Bounds on the lowest ²Σ⁺ and ⁴Σ⁺ levels of Li₂He₂⁷⁺ (line with spacings R, 2R and R, R = 1 bohr)

Three electrons move in the continuum around fixed nuclei: Li(1), He(1), Li(2) and He(2) lie on a line in that order, with spacings R, 2R and R, where R = 1. In atomic units Ĥ = h₁ + h₂ + h₃ + 1/r₁₂ + 1/r₁₃ + 1/r₂₃, with h = −∇²/2 − 3/r_Li(1) − 2/r_He(1) − 3/r_Li(2) − 2/r_He(2). Energies omit the nuclear repulsion, 2·6/1 + 6/2 + 4/3 + 9/3 + 6/4 ≈ 20.833. The point group is C∞v, of whose rotations about the z axis only multiples of 45° are used to sort the states. In each of the sectors ²Σ⁺ (totally symmetric) and ⁴Σ⁺, the levels are E₀ ≤ E₁ ≤ …, with each multiplet counted once. Enclose E₀.

Bounds are rounded outwards (lower ones and ρ down, upper ones up). Percentage gaps come from the printed numbers.

The simplest bound unites the centres. With the hydrogen-like g_A = −∇²/2 − 10/r_A, h = (3/10)g_Li(1) + (1/5)g_He(1) + (3/10)g_Li(2) + (1/5)g_He(2), so dropping the repulsion and filling each g's shells gives at least −112.5 for doublets (1s² 2s) and −75 for quartets (1s 2s 2p). The states of h below −2.49 are counted by the eigenvalues above 1 of its Birman–Schwinger kernel. Expanding that in 2024 Sturmians, with a bound on the rest, shows that eigenvalue number 24 is at most 0.991, so there are only 23: 9×σ + 5×π + 2×δ. Gaussian orbitals |i⟩ approximate those, and σ + 2×π more allow for correlation. Bounds on their residuals prove h ≥ Σ eᵢ|i⟩⟨i| − 2.49(1 − P), where P projects on all 28. These are the main ones used below, with their radius about the centre of charge, their mean inverse distance from each kind of centre (which shows where they sit) and their e:

orbital | √⟨r²⟩ | ⟨1/r_Li(1)⟩ | ⟨1/r_He(1)⟩ | ⟨1/r_Li(2)⟩ | ⟨1/r_He(2)⟩ | e
1σ | 1.32 | 0.33 | 0.49 | 2.94 | 1.13 | −8.601
2σ | 1.78 | 2.66 | 1.35 | 0.38 | 0.27 | −8.282
3σ | 1.37 | 1.33 | 1.84 | 0.54 | 0.42 | −6.218
4σ | 2.01 | 0.36 | 0.51 | 1.21 | 2.02 | −5.651
1π | 1.6 | 0.52 | 0.67 | 0.76 | 0.55 | −4.459
5σ | 1.6 | 0.57 | 0.87 | 0.97 | 0.56 | −4.211
1δ | 2.1 | 0.41 | 0.51 | 0.50 | 0.40 | −3.033

Without repulsion a configuration has its bare energy, the sum of its e. Bazley's projection restores part of the repulsion: by Cauchy–Schwarz, 1/r₁₂ is at least the operator that is (Q r₁₂ Q)⁻¹ on a set Q of orbital pairs and 0 elsewhere. One use of it is to split Ĥ into pairs, as half the sum of hᵢ + hⱼ + 2/rᵢⱼ. Each term is then above −16.179 (³Σ⁺) as a triplet and −16.180 (¹Σ⁺) as a singlet. That gives (3/4)(−16.179 − 16.180) ≥ −24.270 for doublets, which have on average 3/2 pairs of each kind, and (3/2)(−16.179) ≥ −24.269 for quartets, whose three pairs are all triplets. With the three projected repulsions kept together, a state with an electron outside P is only known to lie above the other two electrons' bound plus that electron's −2.49. That is a ceiling on the bounds, at −16.530 − 2.49 = −19.020 for doublets and −16.529 − 2.49 = −19.019 for quartets. With all pairs in Q, the sectors with the lowest bounds are:

sector | lowest configuration | bare | configurations | E₀ ≥
²Σ⁺ | (1σ)² 2σ | −8.601 − 8.601 − 8.282 = −25.484 | 958 | −23.276
²Π | (1σ)² 1π | −8.601 − 8.601 − 4.459 = −21.661 | 1379 | −19.846
²Δ | (1σ)² 1δ | −8.601 − 8.601 − 3.033 = −20.235 | 896 | ceiling
⁴Σ⁺ | 1σ 2σ 3σ | −8.601 − 8.282 − 6.218 = −23.101 | 382 | −21.485
⁴Π | 1σ 2σ 1π | −8.601 − 8.282 − 4.459 = −21.342 | 630 | −19.860
⁴Δ | 1σ 2σ 1δ | −8.601 − 8.282 − 3.033 = −19.916 | 400 | ceiling

The next bare energies in ²Σ⁺ are 1σ (2σ)² at −25.165, (1σ)² 3σ at −23.420 and 1σ 2σ 3σ at −23.101. The next bare energies in ⁴Σ⁺ are 1σ 2σ 4σ at −22.534, 1σ 2σ 5σ at −21.094 and 1σ 3σ 4σ at −20.470. With Q limited to pairs of the lowest orbitals (50 s in all), the ceiling and the first two levels' bounds are:

orbitals | ²Σ⁺ ceiling | E₀ ≥ | E₁ ≥ | ⁴Σ⁺ ceiling | E₀ ≥ | E₁ ≥
2 | −19.032 | −23.445 | −23.235 | −19.031 | −22.760 | −22.193
3 | −19.024 | −23.429 | −23.160 | −19.023 | −22.185 | −21.604
4 | −19.022 | −23.396 | −23.147 | −19.021 | −21.545 | −21.098
7 | −19.021 | −23.353 | −23.139 | −19.020 | −21.514 | −21.073
11 | −19.021 | −23.339 | −23.109 | −19.020 | −21.497 | −21.062
23 | −19.021 | −23.329 | −23.095 | −19.019 | −21.489 | −21.043
24 | −19.021 | −23.300 | −23.094 | −19.019 | −21.487 | −21.038
28 | −19.020 | −23.276 | −23.074 | −19.019 | −21.485 | −21.037

For a normalized ψ of K symmetrized correlated Gaussians, λ = ⟨Ĥ⟩ is an upper bound and r = (Ĥ − λ)ψ is the residual. If λ < ρ ≤ E₁, then (Ĥ − E₀)(Ĥ − ρ) ≥ 0, which gives Temple's E₀ ≥ λ − ‖r‖²/(ρ − λ). Even with half its kinetic energy, h is certified to stay above −16.6. So with T the electrons' kinetic energy and any s > 0, Ĥ + c ≥ (T + s)/2 for c = 49.8 + s/2. Dividing the product by Ĥ + c discounts the residual's short wavelengths, and gives the weighted bound E₀ ≥ λ − μ(ρ + c)/(ρ − λ) for a certified μ ≥ 2⟨r|(T + s)⁻¹|r⟩. Both norms are rounded up far enough to cover the rounding of λ.

In ²Σ⁺ the bound on E₁, −23.074, is below the best λ, so Lehmann's matrix form of both bounds treats two Ritz functions together, which only needs ρ ≤ E₂. Bazley's bound on that level is −21.469. With ρ = −21.469, s = 10 and c = 54.8, the bounds on E₀ are:

K | λ₀ | λ₁ | unweighted bound | weighted bound | seconds
16 | −22.710 | −22.627 | −58.2 | −29.897 | 0.9
32 | −22.935 | −22.734 | −46.0 | −26.237 | 2.5
64 | −22.990 | −22.797 | −36.6 | −23.962 | 9.9
128 | −23.008 | −22.816 | −30.84 | −23.314 | 35
256 | −23.014 | −22.821 | −27.11 | −23.083 | 150

⁴Σ⁺ has ρ = −21.037, s = 10 and c = 54.8:

K | λ | ‖r‖² | μ | Temple's bound | weighted bound | seconds
4 | −20.864 | 53.5 | 0.653 | no bound | no bound | 0.2
8 | −21.107 | 38.4 | 0.294 | −569.7 | −162.912 | 0.4
16 | −21.253 | 31.3 | 0.152 | −166.2 | −45.013 | 0.9
32 | −21.319 | 19.6 | 0.0712 | −90.9 | −29.844 | 2.3
64 | −21.352 | 13.8 | 0.0279 | −65.2 | −24.343 | 8.3
128 | −21.364 | 8.10 | 0.00788 | −46.2 | −22.178 | 35
256 | −21.367 | 3.67 | 0.00160 | −32.5 | −21.531 | 140

In the last row ρ − λ = 0.330, so the weighted bound subtracts 0.00160·33.763/0.330 ≤ 0.164.

Here are the lower bounds together. In brackets is each one's gap to the best upper bound, relative to the ionization energy (the ion's ground energy, from a separate trial function, less this level's upper bound: −16.475 + 23.014 = 6.539 for ²Σ⁺) and the mean electron repulsion (1.642 for ⁴Σ⁺).

method | ²Σ⁺ | ⁴Σ⁺
united centres | −112.5 (1368%) | −75 (3266%)
bare | −25.484 (38%) | −23.101 (106%)
pairs | −24.270 (19%) | −24.269 (177%)
Bazley, 28 orbitals | −23.276 (4.0%) | −21.485 (7.2%)
Temple | −27.11 (63%) | −32.5 (678%)
weighted | −23.083 (1.1%) | −21.531 (10%)
E₀ ∈ | [−23.083, −23.014] | [−21.485, −21.367]

⁴Σ⁺ − ²Σ⁺ is in [1.529, 1.716], and the first row whose bound on ⁴Σ⁺ proves that order is "Bazley, 28 orbitals". Adding at least 20.833 for the centres puts ²Σ⁺ above −2.250, at least 9.472 above separated ground-state Li⁺ + Li²⁺ + He²⁺ + He²⁺ (at most −(3 − 5/16)² − 9/2 ≤ −11.722, by a screened 1s² trial function). Adding at least 20.833 for the centres puts ⁴Σ⁺ above −0.652, at least 10.348 above separated ground-state Li²⁺ + Li²⁺ + He⁺ + He²⁺ (−9/2 − 9/2 − 2 = −11). The lowest doublet is ²Σ⁺, as the same methods give ²Π ≥ −19.846 and at least −19.020 in every other sector. The lowest quartet is ⁴Σ⁺, as the same methods give ⁴Π ≥ −19.860 and at least −19.019 in every other sector. The last trial functions have these means, which are not bounds (Σ runs over the electrons or their pairs, and equivalent centres are averaged):

state | kinetic energy | r₁₂ | Σ1/rᵢⱼ | Σ1/r_Li(1) | Σ1/r_He(1) | Σ1/r_Li(2) | Σ1/r_He(2)
²Σ⁺ | 11.541 | 2.30 | 2.222 | 3.427 | 2.281 | 5.535 | 2.665
⁴Σ⁺ | 11.981 | 2.27 | 1.642 | 4.221 | 3.516 | 3.806 | 1.938